Weighted clusters for a compass-type model on a six-coordinated tetragonal net, K = (1, 0.2)

Spins 1/2 with Pauli matrices σ = (X, Y, Z) sit on an infinite six-coordinated tetragonal net. Its 3D cell has four sites (A1 to A4), and A4(−1,0,1) is A4 shifted by (−1,0,1) cells. Each cell's twelve bonds form two symmetry classes:
class 1, K₁ = 1: x-bonds A1–A4(−1,0,1), A1–A4(−1,0,−1); y-bonds A2–A3(0,1,1), A2–A3(0,1,−1) (making chains)
class 2, K₂ = 0.2: z-bonds A1–A2, A1–A2(0,0,−1), A1–A3, A1–A3(0,0,−1), A2–A4, A2–A4(0,0,1), A3–A4, A3–A4(0,0,1) (making one-dimensional strands)
H = Σ K σᵞᵢσᵞⱼ counts each bond once. Here γ is the bond's own axis. Bound the ground-state energy per site, e.

Bounds are rounded outwards (lower ones down, upper ones up), and a tiny safety margin can shift even round values. Gaps and percentages come from the printed numbers.

Let k₁, k₂ be the means of ⟨σᵞσᵞ⟩ over each class. Then e = k₁ + 0.4 k₂. A symmetry that permutes the bonds' axes permutes X, Y and Z with them, by a rotation that includes time reversal if the permutation is odd. A site's half of its bonds splits by axis into anticommuting sums, with norms (1, 0.4) at A1. Their squares add, so e ≥ −√(1² + 0.4²) ≥ −1.0771.

Any state bounds e from above. These repeat a unit along the given cell vectors, perhaps with commuting or disjoint gates on top, so that interval arithmetic can evaluate them on the infinite lattice.
optimized unit | repeated by | e ≤
four unentangled spins | (1,0,0) (0,1,0) (0,0,1) | −1 + 10⁻⁶
four spins with 12 commuting gates exp(−iθSᶻSᶻ), one a bond, in local axes | (1,0,0) (0,1,0) (0,0,1) | −1.0099
one 12-site cluster | (1,0,0) (0,1,1) (0,0,3) | −1.0012
one 12-site cluster joined by three 4-site gates | (1,0,0) (0,1,1) (0,0,3) | −1.0016

For Anderson's cluster bound, spread one cell's total couplings, 4 for k₁ and 1.6 for k₂, over the matching terms in a cluster, to make an operator W. Averaged over its symmetry copies, ⟨W⟩ = 4e in the ground state, so e ≥ λ/4 for its lowest eigenvalue λ. The weights can be tuned, and other terms added with weights that cancel over equivalent places, since neither changes that average. These are five of 38 clusters tried with tuned weights, each the best trade-off of bound and simplicity in its size range, except III, picked as a weaker contrast:
I, a hexagon: A1, A2, A1(0,0,1), A4(−1,0,0), A2(−1,0,0), A4(−1,0,1)
II, a class-2 square with four of its twelve neighbours: A1, A2, A4, A3, A1(1,0,1), A2(0,−1,−1), A3(0,1,−1), A4(−1,0,1)
III, a class-2 square with two of its 14 neighbours and two further sites: A1, A2, A4, A2(0,0,−1), A3(0,1,0), A3(0,1,−1), A1(0,1,0), A4(0,1,0)
IV, a class-2 square with seven of its twelve neighbours: A1, A2, A4, A3, A1(0,0,1), A4(0,0,1), A2(0,0,−1), A3(0,0,−1), A1(1,0,1), A2(0,−1,−1), A3(0,1,−1)
V, a class-2 square with eight of its twelve neighbours: A1, A2, A4, A3, A1(0,0,1), A2(0,0,−1), A3(0,0,−1), A4(0,0,1), A1(1,0,1), A2(0,−1,−1), A3(0,1,−1), A4(−1,0,1)

The table has certified lower bounds on e, with the number of free weights in brackets. The gap is from a row's best bound to the best trial state's energy, relative to that energy's magnitude, 1.0099.
cluster | sites | bonds by class | equal weights | tuned weights | added pair terms | added four-site terms | gap | seconds
I | 6 | 2+4 | −1.0771 | none free | −1.0771 (1) | none free | 6.7% | 0.5
II | 8 | 4+4 | −1.0423 | none free | none free | none free | 3.2% | 0.2
III | 8 | 2+8 | −1.0771 | none free | −1.0771 (1) | none free | 6.7% | 0.6
IV | 11 | 3+12 | −1.1085 | −1.0333 (6) | −1.0261 (66) | not run | 1.6% | 13
V | 12 | 4+12 | −1.0499 | −1.0330 (1) | −1.0261 (6) | not run | 1.6% | 2
On IV, tuned weights close 76% of the gap from −1.1085 and added pair terms 7.3%.

Number the sites of IV from 1 to 11. Each row's terms share its weight evenly.
for | terms | equal weight | mean in a ground state of that W | tuned weight
k₁ | 2–11, 4–10 | 8/3 | −0.950 | 1.1
k₁ | 3–9 | 4/3 | −0.966 | 2.9
k₂ | 1–2, 1–4 | 4/15 | −0.308 | 0.14
k₂ | 1–7, 1–8 | 4/15 | −1.000 | −0.02
k₂ | 2–3, 3–4 | 4/15 | −0.118 | 1.07
k₂ | 2–5, 4–5 | 4/15 | −0.308 | 0
k₂ | 2–6, 4–6 | 4/15 | −0.308 | 0.01
k₂ | 3–7, 3–8 | 4/15 | −0.251 | 0.4
Equal weights let k₂ be −1.000 on 1–7 but −0.118 on the equivalent 2–3. Tuning gives these two terms the weights −0.010 and 0.54, and both means become −0.186 in a mixture of the tuned W's lowest states. With these rounded weights, interval Cholesky factorization proves W ≥ −4.1346, so e ≥ −1.0337. The table's −1.0333 comes from a separate certificate, with the weights tuned to seven decimals.

That optimum still tells apart operators that the lattice makes equivalent. Added terms equalize the set below, the best of up to four tried, using three of the 60 further free weights.
added terms | mean beforehand | weight
Z₁Z₃ | 0.087 | −0.068
Z₂Z₄ | 0.126 | 0.018
Z₅Z₆ | 0.999 | 0.001
Z₇Z₈ | 1.000 | 0.049
The eight earlier weights are now 0.781, 3.219, 0.071, −0.036, 0.829, 0.006, 0.006, 0.724. With this rounding, W ≥ −4.1051, so e ≥ −1.0263, a gain of 0.0074. The table's −1.0261 comes from a separate certificate, with all 66 free weights tuned to seven decimals.

The best lower bound is the table's entry for IV with added pair terms, whose certificate isn't printed. So −1.0261 ≤ e ≤ −1.0099, which is 0.0099 to 0.0261 below the unentangled state's −1. Diagonalizing 16 sites with periods (1,0,0) (0,1,2) (0,1,−2) gives an uncertified −1.0105.
uncertified mean | optimum of cluster IV | best trial state | difference × coefficient in e
k₁ | −0.9650 | −0.9901 | −0.0251
k₂ | −0.1527 | −0.0496 | 0.0412
The last column adds up to 0.0161, which differs from cluster IV's gap of 0.0162 owing to rounding.

Retuning cluster IV, without added terms, at other values of K₂ gives these bounds, beside its uncertified means:
K₂ | e ≥ | k₁ | k₂
−0.4 | −1.1685 | −0.76 | 0.51
−0.2 | −1.0333 | −0.96 | 0.19
0 | −1.0001 | −1.00 | 0.00
0.4 | −1.1685 | −0.76 | −0.51
0.6 | −1.4307 | −0.50 | −0.77
1 | −2.1294 | −0.27 | −0.93
Used as a trial state at another K₂, the original ground state has energy e + (2k₂)(K₂ − 0.2), which can't be below that row's bound. Since e ≤ −1.0099, K₂ = 0.4 gives k₂ ≥ (−1.1685 + 1.0099)/0.4 ≥ −0.397 and K₂ = 0 gives k₂ ≤ (−1.0001 + 1.0099)/(−0.4) ≤ −0.024.